SU(4) electrons at fillings 1/3, 9/10 and 11/10 of the n = 2 Landau level, with Yukawa repulsion

Electrons with four degenerate flavours on the infinite plane are confined to the n = 2 Landau level, with ν particles per flux quantum. Lengths are in magnetic lengths ℓ, and energies in e²/ℓ. The pair potential is v(r) = exp(−r)/r, with transform v̂(k) = 2π/√(k² + 1). The level's form factor is F = 1 − x + (1/8)x², with x = k². We bound ε, the least interaction energy per particle less the uniform mean field, over all flavour states, in this projected model.

Bounds are rounded outwards: lower ones and their terms down, and upper ones (the trial states' energies) up. Gaps and percentages come from the printed numbers.

The guiding centres Rⱼ have a structure factor s = ⟨|Σⱼ exp(ik·Rⱼ)|²⟩/N ≥ 0, averaged over angles and without the mean density's peak. Write x = k² and [f] = ∫s f exp(−x/2) dx. A particle has on average aₘ = 2ν − 2(−1)ᵐ + [Lₘ] ≥ 0 partners of relative angular momentum m, with Laguerre's Lₘ(x). Swapping a pair's flavours gives −(−1)ᵐ, so the SU(4) generators' structure factor, also nonnegative, has moments [Lₘ]′ = 15/2 − (5/4)aₘ for even m and −15/2 + (3/4)aₘ for odd m. With U = (1 − x + (1/8)x²)² v̂/(4π), ε = ε₀ + [U]/2, where ε₀ = −½∫U exp(−x/2) dx = −0.20536, rounded down. Since s ≥ 0, any W ≤ U has [W] ≤ [U], and any Y ≥ 0 has [Y] ≥ 0. A certificate is a W whose moment the constraints bound from below. Interval arithmetic proves each inequality for all x > 0.

ν = 1/3.
W = 0.07035L₀ − 0.000075L₁ + 0.040975L₂ + 0.011625L₃ + 0.057975L₄ + 0.008625L₅ = 0.189475 − 0.391775x + 0.50995x²/2 − 0.329775x³/6 + 0.1011x⁴/24 − 0.008625x⁵/120 ≤ U
Y = 0.0002L₀ − 0.0001L₁ + 0.0001L₂ − 0.0001L₃ + 0.0001L₄ − 0.0001L₅ = 0.0001 + 0.0003x − 0.0006x²/2 + 0.0007x³/6 − 0.0004x⁴/24 + 0.0001x⁵/120 ≥ 0

x | 0.5 | 1.2 | 2.5 | 4 | 6.2 | 9.5 | 14.3
U | 0.1152 | 0.0001 | 0.1381 | 0.2236 | 0.0291 | 1.194 | 19.22
W | 0.0507 | 0.0001 | 0.1024 | 0.1892 | 0.0287 | 1.105 | 19.18
Y | 0.0002 | 0.0002 | 0.0002 | 0.0006 | 0.0012 | 0.0046 | 0.0856

So [W] − [Y]′ = 0.293 − 0.37895ν + 0.0706a₀ + 0.0411a₂ + 0.0117a₃ + 0.0581a₄ + 0.0087a₅, and ε ≥ −0.20536 + 0.08334 = −0.12202.

ν = 9/10.
W = 0.038995L₀ − 0.0000075L₁ + 0.0259575L₂ − 0.0000075L₃ + 0.0391975L₄ − 0.0000075L₅ − 0.0000125L₆ + 0.0003125L₇ = 0.1044275 − 0.21075x + 0.26742x²/2 − 0.167395x³/6 + 0.04991x⁴/24 − 0.00648x⁵/120 + 0.002175x⁶/720 − 0.0003125x⁷/5040 ≤ U
Y = 0.00002L₀ − 0.00001L₁ + 0.00001L₂ − 0.00001L₃ + 0.00001L₄ − 0.00001L₅ + 0.00001L₆ − 0.00001L₇ = 0.00001 + 0.00004x − 0.00012x²/2 + 0.00022x³/6 − 0.00024x⁴/24 + 0.00016x⁵/120 − 0.00006x⁶/720 + 0.00001x⁷/5040 ≥ 0

x | 0.5 | 1.2 | 1.7 | 4 | 6.2 | 6.8 | 10 | 15
U | 0.1152 | 0.0001 | 0.0349 | 0.2236 | 0.0291 | 0.0001 | 1.847 | 24.94
W | 0.0291 | 0.00005 | 0.0122 | 0.1037 | 0.0163 | −0.00002 | 1.265 | 20.96
Y | 0.00002 | 0.00002 | 0.00002 | 0.0001 | 0.0001 | 0.0001 | 0.0009 | 0.0069

So [W] − [Y]′ = 0.20702 − 0.208855ν + 0.03902a₀ + 0.02597a₂ + 0.03921a₄ + 0.00032a₇, and ε ≥ −0.20536 + 0.00952 = −0.19584.

ν = 11/10. No short certificate was found that gains much.

Upper bounds come from Hartree–Fock states with full flavours and one partly filled. Uniform occupation f of a flavour gives its particles fε₀. Each crystal starts as named and is iterated towards self-consistency, which changes its pattern where marked.

State | ν = 1/3 | ν = 9/10 | ν = 11/10
uniform occupation | −0.0684 | −0.1848 | −0.1885
stripes | −0.0968 (period 6.1) | −0.1872 (period 6.2) | −0.1905 (period 6.2)
triangular Wigner crystal | −0.0814 | −0.1879 (of holes) | −0.1911
triangular crystal of 2-particle bubbles | −0.1000 | −0.1875 (of holes, relaxed to a honeycomb) | −0.1908 (relaxed to a honeycomb)
triangular crystal of 3-particle bubbles | −0.0972 | – | –
triangular crystal of 4-particle bubbles | −0.0853 | – | –

Optimized lower bounds follow, first from the pair constraints up to a given m, and last with one group of them left out.

Constraints | ν = 1/3 | ν = 9/10 | ν = 11/10 | Time
s ≥ 0 alone | −0.2054 | −0.2054 | −0.2054 | –
m ≤ 1 | −0.2054 | −0.2054 | −0.2054 | 0.1 s
m ≤ 3 | −0.2054 | −0.2054 | −0.2054 | 0.1 s
m ≤ 5 | −0.1193 | −0.1980 | −0.2054 | 0.1 s
m ≤ 7 | −0.1172 | −0.1956 | −0.2054 | 0.2 s
m ≤ 11 | −0.1172 | −0.1955 | −0.2054 | 0.2 s
m ≤ 15 | −0.1172 | −0.1955 | −0.2054 | 0.4 s
m ≤ 19 | −0.1171 | −0.1955 | −0.2054 | 0.4 s
m ≤ 18 without aₘ ≥ 0 | −0.2054 | −0.2054 | −0.2054 | –
m ≤ 19 without the flavour channel | −0.1171 | −0.1955 | −0.2054 | –

With gaps relative to the best trial energy:
At ν = 1/3, −0.1171 ≤ ε ≤ −0.1000 (17%); at maximal polarization, the pair constraints of the one partly filled flavour give ε ≥ −0.1165.
At ν = 9/10, −0.1955 ≤ ε ≤ −0.1879 (4.0%); at maximal polarization, the pair constraints of the one partly filled flavour give ε ≥ −0.1881.
At ν = 11/10, −0.2054 ≤ ε ≤ −0.1911 (7.5%); at maximal polarization, the pair constraints of the one partly filled flavour give ε ≥ −0.1912.

The first amplitudes at the relaxations' optima are uncertified, and 0 means under 0.0005. They're left out for ν = 11/10.

m | 0 | 1 | 2 | 3 | 4 | 5 | 6 | 7
pseudopotential Vₘ | 0.151 | 0.0492 | 0.0848 | 0.0490 | 0.0896 | 0.0319 | 0.0165 | 0.00956
ν = 1/3: aₘ with pair constraints | 0 | 1.17 | 0 | 0 | 0 | 0 | 0 | 0
in the best trial state | 0 | 1.04 | 0 | 0.37 | 0 | 1.08 | 0 | 1.63
ν = 9/10: aₘ with pair constraints | 0 | 3.61 | 0 | 3.48 | 0 | 2.17 | 3.05 | 0
in the best trial state | 0 | 3.56 | 0 | 3.56 | 0 | 3.56 | 0 | 3.56